Moment hierarchy for the mixed-field Ising antiferromagnet on the bilayer square lattice, J = (1, 0.3), g = 3.5, h = 0.6

Spins 1/2 with Pauli matrices X, Y, Z sit on the infinite bilayer square lattice. Its 2D cell has two sites (A1, A2), and A1(1,0) is A1 shifted by (1,0) cells. Each cell's five bonds form two symmetry classes:
class 1, J₁ = 1: A1–A1(1,0), A1–A1(0,1), A2–A2(1,0), A2–A2(0,1) (in a layer, making separate nets)
class 2, J₂ = 0.3: A1–A2 (rungs, making dimers)
H = Σ J ZᵢZⱼ − h Σ Xᵢ − g Σ Zᵢ counts each bond once, with g = 3.5 and h = 0.6. Bound the ground-state energy per site, e.

Bounds and proved ranges are rounded outwards (lower ends down, upper ends up). Gaps and percentages come from the printed numbers.

Let z₁, z₂ be the means of ⟨ZZ⟩ over each class, x that of ⟨X⟩ over the sites and m that of ⟨Z⟩ over the sites. Then e = 2z₁ + 0.15 z₂ − 0.6 x − 3.5 m. Squares give a first bound. Products are symmetrized, so that anticommuting strings cancel, and a string outside H is bounded by ±1.
Call A1 site 0 and A1(1,0), A1(−1,0), A1(0,1), A1(0,−1), A2 sites 1 to 5, with T₁ = Z₀Z₁+Z₀Z₂+Z₀Z₃+Z₀Z₄, T₂ = Z₀Z₅, T₃ = X₀ and T₄ = Z₀. For V = −1.26 − 0.28 T₁ − 0.08 T₂ + 0.34 T₃ + T₄,
  0 ≤ V² = 1.5876 + 0.7056 T₁ + 0.2016 T₂ − 0.8568 T₃ − 2.52 T₄ + 0.0784 T₁² + 0.0448 T₁T₂ − 0.1904 T₁T₃ − 0.56 T₁T₄ + 0.0064 T₂² − 0.0544 T₂T₃ − 0.16 T₂T₄ + 0.1156 T₃² + 0.68 T₃T₄ + T₄².
On average T₁ = 4z₁, T₂ = z₂, T₃ = x, T₄ = m, T₁² ≤ 16, T₁T₂ ≤ 4, T₁T₃ = 0, T₁T₄ = 4m, T₂² = 1, T₂T₃ = 0, T₂T₄ = m, T₃² = 1, T₃T₄ = 0 and T₄² = 1, so 2.8224 z₁ + 0.2016 z₂ − 0.8568 x − 4.92 m ≥ −4.1432.
Multiplying by 0.7086 gives e ≥ −2.93588 + R, with the remainder R = 0.00005 z₁ + 0.00715 z₂ + 0.00713 x − 0.01369 m (rounded away from zero). Since z₁ ≥ −1, z₂ ≥ −1, x ≥ −1 and m ≤ 1, R ≥ −0.02802. So e ≥ −2.9639.

Any state bounds e from above. These repeat a unit along the given cell vectors, perhaps with commuting or disjoint gates on top, so that interval arithmetic can evaluate them on the infinite lattice.
optimized unit | repeated by | e ≤
four unentangled spins | (1,1) (1,−1) | −2.2629
four spins with 10 commuting gates exp(−iθSᶻSᶻ), one a bond, in local axes | (1,1) (1,−1) | −2.2634
two 12-site clusters | (4,0) (1,3) | −2.2633
two 12-site clusters joined by six 4-site gates | (4,0) (1,3) | −2.2634

The matrix ⟨P†Q⟩ over any list of operators is positive semidefinite in every state. A ground state averaged over symmetries keeps its energy, so entries can be equated under translations and 16 point operations, and many vanish or coincide by spin symmetries and time reversal. Optimizing over the remaining entries, or moments, is a semidefinite program, whose dual certificate is verified in interval arithmetic. The list is centred on A1, with 1 included, and reach is the sum of an operator's sites' distances from the centre, in bonds. For example, with A1, A1(1,0), A2, A1(−1,0) as sites 0 to 3, the matrix's real part includes
P \ Q | Z₀ | Z₁ | Z₂ | Z₃ | iY₀
Z₀ | 1 | z₁ | z₂ | z₁ | x
Z₁ | z₁ | 1 | ⟨Z₁Z₂⟩ | ⟨Z₁Z₃⟩ | 0
Z₂ | z₂ | ⟨Z₁Z₂⟩ | 1 | ⟨Z₁Z₂⟩ | 0
Z₃ | z₁ | ⟨Z₁Z₃⟩ | ⟨Z₁Z₂⟩ | 1 | 0
iY₀ | x | 0 | 0 | 0 | 1

rung | operators added (how many) | moments | e ≥ | relative gap to −2.2634 | uncertified z₁, z₂, x, m | seconds
1 | X, Y, Z to reach 1 (18); H's own bond strings to reach 1 (5) | 29 | −2.2981 | 1.5% | −0.73, −0.72, 0.44, 0.13 | <0.1
2 | other Pauli strings on bonds to reach 1 (40) | 56 | −2.2732 | 0.43% | −0.76, −0.76, 0.39, 0.12 | <0.1
3 | products of spins two steps apart to reach 2 (198) | 973 | −2.2646 | 0.053% | −0.78, −0.78, 0.36, 0.10 | 2
4 | X, Y, Z to reach 2 (54); H's own bond strings to reach 5 (65); other Pauli strings on bonds to reach 3 (200) | 3254 | −2.2640 | 0.027% | −0.79, −0.79, 0.35, 0.10 | 28

Starting from rung 3's −2.2646, each group of operators is either dropped or extended by one shell, and the extensions' gains were used to choose rung 4:
operators | e ≥ if dropped | next reach (how many) | moments | e ≥ if extended
X, Y, Z | −2.2648 | 2 (54) | 1073 | −2.2646
H's own bond strings | −2.2646 | 3 (25) | 1149 | −2.2646
other Pauli strings on bonds | −2.2655 | 3 (200) | 2384 | −2.2640
products of spins two steps apart | −2.2732 | not run | – | –
Dropping products of spins two steps apart costs most, 0.0086 or 717% of that rung's gap. Of the extensions that were run, that of other Pauli strings on bonds gains most, 0.0006 or 50% of that rung's gap. Adding other Pauli strings on bonds gained 0.0249 at first, but only 0.0009 of that is lost by dropping them now.

Rung 4 raises the −2.9639 worked out above to −2.2640, with a separate certificate that isn't printed. So −2.2640 ≤ e ≤ −2.2634. Diagonalizing 16 sites with periods (2,2) (2,−2) gives an uncertified −2.2635. Minimizing and maximizing a mean under rung 3 and e ≤ −2.2634 bounds it too.
symmetry-averaged mean | rung 4, uncertified | best trial state | proved range
z₁ | −0.786 | −0.789 | −0.825 to −0.738
z₂ | −0.785 | −0.789 | −0.824 to −0.737
x | 0.353 | 0.350 | not run
m | 0.103 | 0.102 | 0.084 to 0.128
ZZ on A1–A1(1,1) (2 steps) | 0.807 | not run | 0.770 to 0.840
ZZ on A1–A2(1,0) (2 steps) | 0.807 | not run | 0.770 to 0.840
ZZ on A1–A2(1,1) (3 steps) | −0.785 | not run | −0.824 to −0.737
ZZ on A1–A1(2,1) (3 steps) | −0.785 | not run | not run
ZZ on A1–A2(2,1) (4 steps) | 0.808 | not run | not run

At other values of g, rung 3 and a state with commuting gates, its repeating unit and angles chosen afresh for each row, give these bounds, beside the rung's uncertified means:
g | e ≥ | e ≤ | relative gap | z₁ | z₂ | x | m | ZZ on A1–A1(1,1)
0.5 | −2.1926 | −2.1924 | 0.0091% | −0.98 | −0.98 | 0.14 | 0.002 | 0.98
1.5 | −2.1977 | −2.1975 | 0.0091% | −0.97 | −0.97 | 0.16 | 0.01 | 0.97
2.5 | −2.2127 | −2.2124 | 0.014% | −0.94 | −0.94 | 0.21 | 0.02 | 0.94
4.5 | −2.6303 | −2.6190 | 0.43% | 0.48 | 0.50 | 0.60 | 0.74 | 0.58
5.5 | −3.4805 | −3.4802 | 0.0086% | 0.84 | 0.84 | 0.39 | 0.92 | 0.85
7.5 | −5.4054 | −5.4052 | 0.0037% | 0.97 | 0.97 | 0.18 | 0.98 | 0.97